Heat-bath dynamics of the ferromagnetic Ising chain in a field

Each site of an infinite chain has a spin + or −. A configuration's weight has a factor 9 for each pair of equal neighbours and 4 for each + spin. At rate 1 each site is redrawn given all the others. Bound the generator's gap Δ in equilibrium.

All bounds are rounded outwards (lower ones down, upper ones up), and net rates are rounded down. The percentage width comes from the printed bounds, as does the percentage after “at least”, which is rounded down.

Minus the generator is H = Σhᵢ, with projectors hᵢ = 1 − (conditional average over site i). In each context, with a dot for that site, the odds of +:− are
324:1 in +·+
4:1 in +·− −·+
4:81 in −·−

Path coupling gives Δ ≥ κ if a one-site difference between two copies always heals faster, by κ, than it spreads. It spreads to a neighbour at the difference of that neighbour's two flip rates. The worst contexts, one for each net rate:
context | healing rate | spreading rates at offsets −1,1 | net
++·++ | 1 | 64/325, 64/325 | 197/325
++·+− | 1 | 64/325, 64/85 | 0.0501
−+·+− | 1 | 64/85, 64/85 | −43/85
So it fails.

H² is H plus anticommutators, and only nearby ones can be negative. They obey {hᵢ,hⱼ} ≥ −c(hᵢ + hⱼ), with c the largest canonical correlation below 1 between the two sites, given the rest. The leading cases, one for each nonzero value:
context | joint weights | c²
+··+ | [[1296,4], [4,1]] | 1280²/(1300·5·1300·5) = 4096/105625
+··− | [[1296,324], [4,81]] | 103680²/(1620·85·1300·405) = 4096/27625
−··− | [[16,4], [4,81]] | 1280²/(20·85·20·85) = 4096/7225
So c ≤ 64/85: H² ≥ (1 − 2c)H has coefficient −43/85 and fails.

The transfer matrix on +, − is [[36,1], [4,9]]. From x² − 45x + 320 = 0 its top eigenvalue is (45 + √745)/2, with left vector (1, 0.03684) and right (1, 0.1473). Unrounded, these give P(++) = 0.9905, P(+−) = 0.0041, P(−+) = 0.0041, P(−−) = 0.0013.

Upper bounds. A test function Σₓe^(ikx)uₓ gives Δ ≤ f/S, its Dirichlet form over its variance, per site. Below, [w] is 1 where the string w occurs and 0 elsewhere. For u = spin at k = 0, f sums probability × rate × |change|² over one direction of each move that contributes: +(−→+)+ 0.0030448 × 324/325 × 4; +(−→+)− 0.0010094 × 4/5 × 4; −(−→+)+ 0.0010094 × 4/5 × 4; −(−→+)− 0.00033465 × 4/85 × 4. S is the Fourier sum of the covariances at all distances, and both come from unrounded values. The best few distinct bounds from each length of string, with k the best multiple of π/2 or π/3 for each u:
u | mean | covariance at distance 0, 1, … | k | S | f | Δ ≤
spin | 0.989 | 0.0215, 0.00526, 0.00129 | 0 | 0.035408 | 0.018665 | 0.528
[++] | 0.991 | 0.00936, 0.00533, 0.00130 | 0 | 0.02347 | 0.01376 | 0.587
[−−] | 0.00134 | 0.00134, 0.000333, 0.0000815 | 0 | 0.002224 | 0.001678 | 0.755
[+++] | 0.987 | 0.0133, 0.00929, 0.00528 | 0 | 0.0459 | 0.0288 | 0.628
[++−] | 0.00404 | 0.00402, −0.0000163, −0.0000163 | 0 | 0.00395 | 0.00302 | 0.765
[++++] | 0.982 | 0.0172, 0.0132, 0.00921, 0.00524 | 0 | 0.0759 | 0.0497 | 0.655
Optimizing u on 2, 3, 4, 7, 9 sites (2, 4, 8, 64, 256 parameters, 0.6 s) gives Δ ≤ 0.520, 0.499, 0.488, 0.478, 0.477 at k = 0.

Lower bounds. Let εₘ be the least nonzero level of m consecutive terms with the worst fixed boundary. Terms more than 1 apart commute, so their products are ≥ 0, and ‖h‖ ≤ 1. Squaring the block and adding its translates, as Knabe did, then gives Δ ≥ (mεₘ − 1)/(m − 1). Gosset and Mozgunov's weights j(m + 1 − j) on the terms give (75/77)(ε₈ − 1/15) at m = 8. A semidefinite program also finds a γ for which H² − γH splits into positive m-term pieces and positive distant products, so Δ ≥ γ.
m | largest matrix | εₘ ≥ | that boundary | Knabe | Gosset–Mozgunov | unknowns in the program | γ | seconds
2 | 4 | 21/85 | −…− | none | none | 4 | fails (≈ −0.15) | 0.01
3 | 8 | 0.1208 | −…− | none | none | 24 | 0.0430 | 0.02
4 | 16 | 0.0998 | −…− | none | none | 112 | 0.138 | 0.04
5 | 32 | 0.1076 | −…− | none | none | 480 | 0.203 | 0.2
6 | 64 | 0.1250 | −…− | none | 1/54 | 1984 | 0.258 | 3
7 | 128 | 0.1462 | −…− | 0.0039 | 0.0628 | 8064 | 0.310 | 96
8 | 256 | 0.1691 | −…− | 0.0504 | 0.0997 | – | not run | 0.2

So 0.310 ≤ Δ ≤ 0.477, a width of 35% of the upper bound. The level ε₈ ≤ 0.1692, with 4, 12, 16, 18, 18, 16, 12, 4% of its energy on successive terms, lies at least 45% below Δ: the ends put it inside the bulk gap.